Sums of squares for a spin-½ chain of period two with XYY, XZZ, ZXX, XZ and X terms

Each cell n ∈ ℤ has two spins ½, with Pauli matrices (Xₙ, Yₙ, Zₙ) and (X′ₙ, Y′ₙ, Z′ₙ), and

H = Σₙ [−X′ₙYₙ₊₁Y′ₙ₊₁ − 1.5 (X′ₙZₙ₊₁Z′ₙ₊₁ + X′ₙZₙ₊₁) − Z′ₙXₙ₊₁X′ₙ₊₁ − Xₙ].

Bound the ground-state energy per cell, e, by writing H as a constant plus squares.

Bounds are rounded outwards (lower ones down, upper ones up), but values after ≈ are rounded to the nearest. Gaps come from the printed numbers.

Term by term, e ≥ −6. Anticommuting terms do better, with a term shared among its translates where that helps: (−X′₁Y₂Y′₂ − 1.5X′₁Z₂ − X₂)² = 4.25, (−0.75X′₁Z₂Z′₂ − 0.75X′₂Z₃Z′₃)² = 1.125 and (−0.5Z′₁X₂X′₂ − 0.5Z′₂X₃X′₃)² = 0.5, so e ≥ −√4.25 − √1.125 − √0.5 ≥ −3.830.

A square A†A has a nonnegative mean, and a Pauli string's lies in [−1, 1]. Write ≃ for equality once summed over translates.
A = 9 − 4X₂ − 6X′₁Z₂ − 3X′₁Y₂Y′₂ − 3X′₁Z₂Z′₂ has A†A = 151 − 72X₂ + 36Z′₂ − 108X′₁Z₂ − 18X₂X′₂ − 54X′₁Y₂Y′₂ − 54X′₁Z₂Z′₂ ≃ 151 − 72X₁ + 36Z′₁ − 18X₁X′₁ − 108X′₁Z₂ − 54X′₁Y₂Y′₂ − 54X′₁Z₂Z′₂.
B = 5 − 2Z′₁ − X′₁Y₂Y′₂ − 3X′₁Z₂Z′₂ − 4Z′₁X₂X′₂ has B†B = 55 − 20Z′₁ + 10X₂X′₂ − 10X′₁Y₂Y′₂ − 30X′₁Z₂Z′₂ − 40Z′₁X₂X′₂ ≃ 55 − 20Z′₁ + 10X₁X′₁ − 10X′₁Y₂Y′₂ − 30X′₁Z₂Z′₂ − 40Z′₁X₂X′₂.
The summand of H is then ≃ (1/72) A†A + (1/40) B†B − 125/36, so e ≥ −125/36 ≈ −3.4722.

A better choice:
C = 11 − 8X₂ + Z′₂ − 8X′₁Z₂ + 2X₂Z′₂ − 4X′₁Y₂Y′₂ − 3X′₁Z₂Z′₂ has C†C = 279 − 172X₂ + 38Z′₂ − 182X′₁Z₂ − 24X₂X′₂ + 28X₂Z′₂ − 88X′₁Y₂Y′₂ − 16X′₁Z₂X′₂ − 82X′₁Z₂Z′₂ ≃ 279 − 172X₁ + 38Z′₁ − 24X₁X′₁ + 28X₁Z′₁ − 182X′₁Z₂ − 88X′₁Y₂Y′₂ − 16X′₁Z₂X′₂ − 82X′₁Z₂Z′₂.
D = 3 − 2Z′₁ + 2X₂X′₂ − X′₁Z₂Z′₂ − 3Z′₁X₂X′₂ has D†D = 27 − 24Z′₁ + 24X₂X′₂ + 4X′₁Y₂Y′₂ − 6X′₁Z₂Z′₂ − 26Z′₁X₂X′₂ ≃ 27 − 24Z′₁ + 24X₁X′₁ + 4X′₁Y₂Y′₂ − 6X′₁Z₂Z′₂ − 26Z′₁X₂X′₂.
E = 8 + 5Z′₂ − 2X′₁Z₂ − 5X₂X′₂ − 2X₂Z′₂ − 4X′₁Y₂Y′₂ − 8X′₁Z₂Z′₂ − 2Z′₁X₂X′₂ has E†E = 206 + 20Z′₁ − 20X₂ + 112Z′₂ − 112X′₁Z₂ − 144X₂X′₂ − 32X₂Z′₂ − 144X′₁Y₂Y′₂ + 16X′₁Z₂X′₂ − 188X′₁Z₂Z′₂ + 8Y′₁Y₂X′₂ − 32Z′₁X₂X′₂ ≃ 206 − 20X₁ + 132Z′₁ − 144X₁X′₁ − 32X₁Z′₁ − 112X′₁Z₂ − 144X′₁Y₂Y′₂ + 16X′₁Z₂X′₂ − 188X′₁Z₂Z′₂ + 8Y′₁Y₂X′₂ − 32Z′₁X₂X′₂.
The summand of H is then ≃ 0.00528 C†C + 0.0328 D†D + 0.00459 E†E − 3.30426 − 0.00004 X₁ − 0.01932 Z′₁ + 0.00048 X₁X′₁ − 0.00096 X₁Z′₁ − 0.02496 X′₁Z₂ − 0.0056 X′₁Y₂Y′₂ + 0.01104 X′₁Z₂X′₂ − 0.00732 X′₁Z₂Z′₂ − 0.03672 Y′₁Y₂X′₂ − 0.00032 Z′₁X₂X′₂, so e ≥ −3.41102, after subtracting the sizes of the leftover strings.

Matrix-product states of bond dimension χ give e ≤ −2.991 (χ = 2), −3.041 (χ = 4) and −3.043 (χ = 8 to 32). From its unrounded means, the best has ⟨C†C⟩ = 9.1, ⟨D†D⟩ = 4.76 and ⟨E†E⟩ = 22. With their weights these contribute 0.048 + 0.156 + 0.101 = 0.305 to its excess of about 0.368 over −3.41102, and the leftover strings the rest. The best product state found has −2.581, which puts the correlation energy at about 0.462. Gaps to −3.043 below are fractions of that.

A semidefinite program finds the best squares built from all strings, of limited length, in a window of sites (ordered 1, 1′, 2, …), with leftover terms of H bounded by their size:

most factors | most sites spanned | window | strings | e ≥ | gap | time
1 | 1 | 4 | 13 | −5.303 | 489% | 0.02 s
1 | 1 | 12 | 37 | −5.303 | 489% | 0.04 s
2 | 2 | 4 | 40 | −3.667 | 135% | 0.04 s
2 | 2 | 10 | 112 | −3.605 | 122% | 0.9 s
2 | 3 | 6 | 100 | −3.136 | 20% | 0.5 s
3 | 3 | 4 | 112 | −3.254 | 46% | 0.2 s
3 | 3 | 6 | 208 | −3.072 | 6.3% | 4 s
2 | 3 | 10 | 184 | −3.125 | 18% | 7 s

So −3.072 ≤ e ≤ −3.043. The lower bound comes from the row (3, 3, 6), by a separate certificate that is not printed. The row (2, 3, 6) falls from −3.136 to −3.152 when the squares may not use X′ₙ anywhere, −3.150 without X′ₙX′ₙ₊₁, −3.148 without X′ₙYₙ₊₁, −3.147 without Y′ₙXₙ₊₁, −3.143 without ZₙX′ₙ, −3.142 without X′ₙZ′ₙ₊₁, −3.141 without ZₙY′ₙ and −3.141 without Zₙ. Other strings, which it uses no more than these, were not tested.

uncertified mean | best row's optimum | trial state
X′ₙYₙ₊₁Y′ₙ₊₁ | 0.117 | 0.104
X′ₙZₙ₊₁Z′ₙ₊₁ | 0.446 | 0.443
Z′ₙXₙ₊₁X′ₙ₊₁ | 0.594 | 0.557
X′ₙZₙ₊₁ | 0.739 | 0.750
Xₙ | 0.584 | 0.593
Z′ₙ | 0.484 | 0.515
XₙX′ₙ | 0.270 | 0.285
XₙZ′ₙ | 0.214 | 0.265
X′ₙZₙ₊₁X′ₙ₊₁ | 0.335 | 0.385